Certifying the spin gap of a seven-site cluster with 14 bonds in the Hubbard model

The seven sites have one orbital each, and the 14 bonds are 1–2–…–7, 1–5, 1–7, 2–5, 2–6, 3–6, 3–7, 4–6 and 4–7. The Hamiltonian is H = −t Σ hᵢⱼ + U Σ nᵢ↑nᵢ↓, where hᵢⱼ = Σσ (c†ᵢσ cⱼσ + h.c.) hops along a bond. Here t = 1 and U = 4, so energies are in units of t.

For four electrons in this finite lattice model, E(S) is the lowest energy with total spin S. Which spin lies lowest, and by how much?

Bounds are rounded outwards (lower ones down, upper ones up). Gaps and percentages come from the rounded numbers.

The one-electron levels are −4.073, −1.060, −0.193, 0, 1.064, 2 and 2.262, so four free electrons close a shell below a gap of 0.867. Site by site, the frontier orbitals are (0.52, 0.43, −0.35, −0.35, 0.43, −0.14, −0.31) at −1.060 and (0.60, −0.26, −0.09, −0.09, −0.26, −0.30, 0.63) at −0.193.

S | multiplets | free electrons | E(S) ≤ (numerical eigenvector)
0 | 196 | −10.27 | −8.764
1 | 210 | −9.40 | −8.248
2 | 35 | −5.33 | −5.325

The trial states suggest Δ = E(1) − E(0) ≈ 0.516, but a positive lower bound on Δ needs a lower bound on E(1) above −8.764. We minimize ⟨H⟩ over moments for which ⟨A†B⟩ is a positive semidefinite matrix, and verify the dual solution in interval arithmetic. The sector enters as ⟨A†Z⟩ = 0 for Z = Σnᵢ − 4 and the total Sᶻ − S and S⁺, which annihilate a multiplet's top state. Operators that lead to an impossible sector are set to annihilate the state. Moments are averaged over the symmetry (2↔5, 3↔4). Rung 0 draws A and B from 1, cᵢσ, nᵢ, nᵢ↑nᵢ↓, cᵢ↑cᵢ↓ and the spins Sᵢ, and each later rung adds a family, all together with adjoints, spin-rotated images and i ↔ j.

rung | added | moments | seconds | E(0) ≥ | E(1) ≥ | Δ ≥ | Δ ≤
0 | – | 99 and 178 | 0.09 | −10.267 | −9.399 | −0.635 | 2.019
1 | nᵢ↓cᵢ↑ on the 7 sites | 136 and 252 | 0.1 | −9.206 | −8.521 | 0.243 | 0.958
2 | Sᶻᵢcⱼ↑ + S⁻ᵢcⱼ↓ on the 14 bonds | 425 and 894 | 0.9 | −8.867 | −8.343 | 0.421 | 0.619
3 | Sᶻᵢcₖ↑ + S⁻ᵢcₖ↓ on the 7 pairs i, k two bonds apart | 627 and 1393 | 2.3 | −8.810 | −8.296 | 0.468 | 0.562
4 | nᵢcⱼ↑ on the 14 bonds | 1077 and 2408 | 9.9 | −8.789 | −8.261 | 0.503 | 0.541
5 | c†ᵢσ cⱼσ′ and cᵢσ cⱼσ′ on the 14 bonds | 1236 and 2865 | 16 | −8.789 | −8.257 | 0.507 | 0.541
6 | c†ⱼ↓cᵢ↑cᵢ↓ on the 14 bonds | 1839 and 4162 | 35 | −8.774 | −8.251 | 0.513 | 0.526

Rung 1 is the first to prove Δ > 0, and the last bracket is 2.5% as wide as the expected gap. For the other spins, a certified diagonalization gives E(2) ≥ −5.326. So the ground state is a singlet, and these bounds put every other spin at least 0.513 higher. Here the sectors are small enough for verified Cholesky factorizations of H − E. With the numerical eigenvectors they give −8.7641 ≤ E(0) ≤ −8.7640 and −8.2487 ≤ E(1) ≤ −8.2486, so 0.5153 ≤ Δ ≤ 0.5155. The differences of each rung's two lower bounds, 0.685, 0.524, 0.514, 0.528, 0.532 and 0.523 from rung 1 on, are only estimates. At rung 3, a rotation-invariant mixture with only ⟨S²⟩ ≥ 2 has 627 moments and gives E(1) ≥ −8.543, a loss of 0.247. Keeping Sᶻ = 1 but dropping the condition on S⁺ gives −8.296, with no loss at these digits.

Some uncertified moments at rung 6, beside the symmetry-averaged trial states', are:

moment | S = 0, optimum | S = 0, trial | S = 1, optimum | S = 1, trial
⟨Sᶻ₁⟩ | 0.000 | 0.000 | 0.350 | 0.351
⟨Sᶻ₂⟩ | 0.000 | 0.000 | 0.128 | 0.127
⟨Sᶻ₃⟩ | 0.000 | 0.000 | 0.053 | 0.053
⟨Sᶻ₆⟩ | 0.000 | 0.000 | 0.026 | 0.026
⟨Sᶻ₇⟩ | 0.000 | 0.000 | 0.263 | 0.264
⟨h₁₂⟩ | 1.097 | 1.106 | 0.444 | 0.442
⟨h₁₇⟩ | −0.130 | −0.146 | 0.714 | 0.715
⟨h₂₃⟩ | 0.050 | 0.041 | 0.359 | 0.357
⟨h₂₅⟩ | 1.142 | 1.150 | 0.998 | 1.001
⟨h₂₆⟩ | 0.462 | 0.458 | 0.693 | 0.694
⟨h₃₄⟩ | 0.983 | 0.988 | 0.892 | 0.895
⟨h₃₆⟩ | 0.873 | 0.876 | 0.881 | 0.883
⟨h₃₇⟩ | 0.964 | 0.969 | 0.644 | 0.644
electrons per orbital at −1.060 | 1.781 | 1.796 | 0.992 | 0.992
electrons per orbital at −0.193 | 0.126 | 0.115 | 0.995 | 0.998
electrons per orbital at 0.000 | 0.085 | 0.078 | 0.029 | 0.023
electrons per orbital at 1.064 | 0.017 | 0.016 | 0.020 | 0.020

For other values of U the first rungs give these lower bounds on Δ.

U | E(0) ≤ | E(1) ≤ | difference | rung 1 | rung 2 | rung 3 | rung 4
−8 | −19.737 | −14.667 | 5.070 | 4.164 | 4.464 | 4.627 | 4.793
−2 | −11.768 | −10.337 | 1.431 | 1.293 | 1.361 | 1.397 | 1.422
1 | −9.751 | −9.031 | 0.720 | 0.690 | 0.708 | 0.714 | 0.718
2 | −9.348 | −8.723 | 0.625 | 0.528 | 0.589 | 0.608 | 0.621
8 | −8.070 | −7.666 | 0.404 | −0.166 | 0.205 | 0.299 | 0.366
16 | −7.427 | −7.136 | 0.291 | −0.555 | −0.020 | 0.120 | 0.219